Casimir inequalities for a spin-(½, ½, ½, ½, 1) Heisenberg branched chain with five sites and one pendant spin per cell

Each cell n ∈ ℤ has spins aₙ, bₙ, cₙ, dₙ and fₙ of lengths ½, ½, ½, ½ and 1 (ħ = 1), and

H = Σₙ [aₙ·bₙ + aₙ·cₙ + cₙ·aₙ₊₁ + bₙ·dₙ + dₙ·fₙ].

Bound the ground-state energy per cell, e, in exact rationals by adding angular momenta.

Bounds and percentage ranges are rounded outwards (lower ends down, upper ends up), but a fraction's decimal after ≈ is rounded to the nearest. The gap and percentages come from the printed bounds.

Averaged over n, let x = ⟨aₙ·bₙ⟩, y = ⟨aₙ·cₙ + cₙ·aₙ₊₁⟩/2, z = ⟨bₙ·dₙ⟩ and u = ⟨dₙ·fₙ⟩, so that e = x + 2y + z + u. A block here is two groups of spins, with one coupling inside each and one between them. The pairs in a group of total length A add up to [A(A + 1) − Σs(s + 1)]/2, and groups of lengths A ≥ B have a scalar product in [−B(A + 1), AB]. A block's lowest level, averaged over its images under the lattice's symmetries, is a linear inequality on the means, and a linear program combines these.

Single bonds give x ≥ −3/4, y ≥ −3/4, z ≥ −3/4 and u ≥ −1, so e ≥ −3/4 − 3/2 − 3/4 − 1 = −4.

Blocks of three spins:
- a₁·(b₁ + c₁) ≥ −½×(1 + 1), so x + y ≥ −1 (the last optimum had −3/2).
- c₁·(a₁ + a₂) ≥ −½×(1 + 1), so y ≥ −1/2 (was −3/4).
- d₁·(b₁ + f₁) ≥ −½×(3/2 + 1), so z + u ≥ −5/4 (was −7/4).
Then e = (x + y) + y + (z + u) ≥ −1 − 1/2 − 5/4 = −11/4 = −2.75. An optimal point is x = −1/2, y = −1/2, z = −1/2, u = −3/4.

Blocks of four spins:
- a₂·(c₁ + b₂ + c₂) ≥ −½×(3/2 + 1), so x + 2y ≥ −5/4 (was −3/2).
Then e = (x + 2y) + (z + u) ≥ −5/4 − 5/4 = −5/2 = −2.5. An optimal point is x = −1/4, y = −1/2, z = −3/4, u = −1/2. Such blocks of five or six gain nothing in x, y, z and u alone.

All two-group blocks of up to six among seven consecutive spins (ordered a₁, b₁, c₁, d₁, f₁, a₂, …), with 25 unknowns, stay at −5/2.

From above, take products of blocks in which two groups at full length are coupled to their least total spin. The projection theorem gives the moments, and a bond between blocks has their product. Periods of 1 and 2 cells were searched.
- Single spins, repeated every cell: point a₁, d₁ up and b₁, c₁, f₁ down. Then x = −1/4, y = −1/4, z = −1/4 and u = −1/2, so e ≤ −3/2 = −1.5.
- Pairs, repeated every cell: couple f₁ with d₁ to total spin ½, pointing down, so that ⟨d₁·f₁⟩ = −1, ⟨fᶻ₁⟩ = −2/3 and ⟨dᶻ₁⟩ = 1/6; point a₁ up and b₁, c₁ down. Then x = −1/4, y = −1/4, z = −1/12 and u = −1, so e ≤ −11/6 ≈ −1.8333.
- Up to five spins, repeated every cell: couple b₁ + c₁ (spin 1) with a₁ to total spin ½, pointing up, so that, for example, ⟨a₁·b₁⟩ = −1/2, ⟨bᶻ₁⟩ = 1/3 and ⟨aᶻ₁⟩ = −1/6; couple f₁ with d₁ to total spin ½, pointing up, so that ⟨d₁·f₁⟩ = −1, ⟨fᶻ₁⟩ = 2/3 and ⟨dᶻ₁⟩ = −1/6. Then x = −1/2, y = (−1/2 − 1/18)/2 = −5/18, z = −1/18 and u = −1, so e ≤ −19/9 ≈ −2.1111.

Numerically, locally translation-invariant density matrices on 10 spins certify e ≥ −2.427 (1 s for the best cluster tried), and a matrix-product state of bond dimension 32 certifies e ≤ −2.390 (0.7 s). The gap between the rational bounds −5/2 and −19/9 is 0.389, about 16% of |e| ≈ 2.390. By the numerical bounds, the rational lower bound's own error is 18 to 29% of that gap.

The matrix-product state has x = −0.408, y = −0.381, z = −0.327 and u = −0.893 (uncertified). Its excess over −5/2, which includes its own error, is the sum of each inequality's slack times its multiplier:

inequality | slack | multiplier | product
x + 2y ≥ −5/4 | 0.080 | 1 | 0.080
z + u ≥ −5/4 | 0.030 | 1 | 0.030

These products, from the rounded means, add up to 0.110.

With coupling J on the u bonds, e = x + 2y + z + Ju. The inequalities above give:

J | optimal x, y, z, u | e ≥
0 to 1 | −1/4, −1/2, −3/4, −1/2 | −2 − (1/2)J
1 to 4 | −3/4, −1/4, −1/4, −1 | −3/2 − J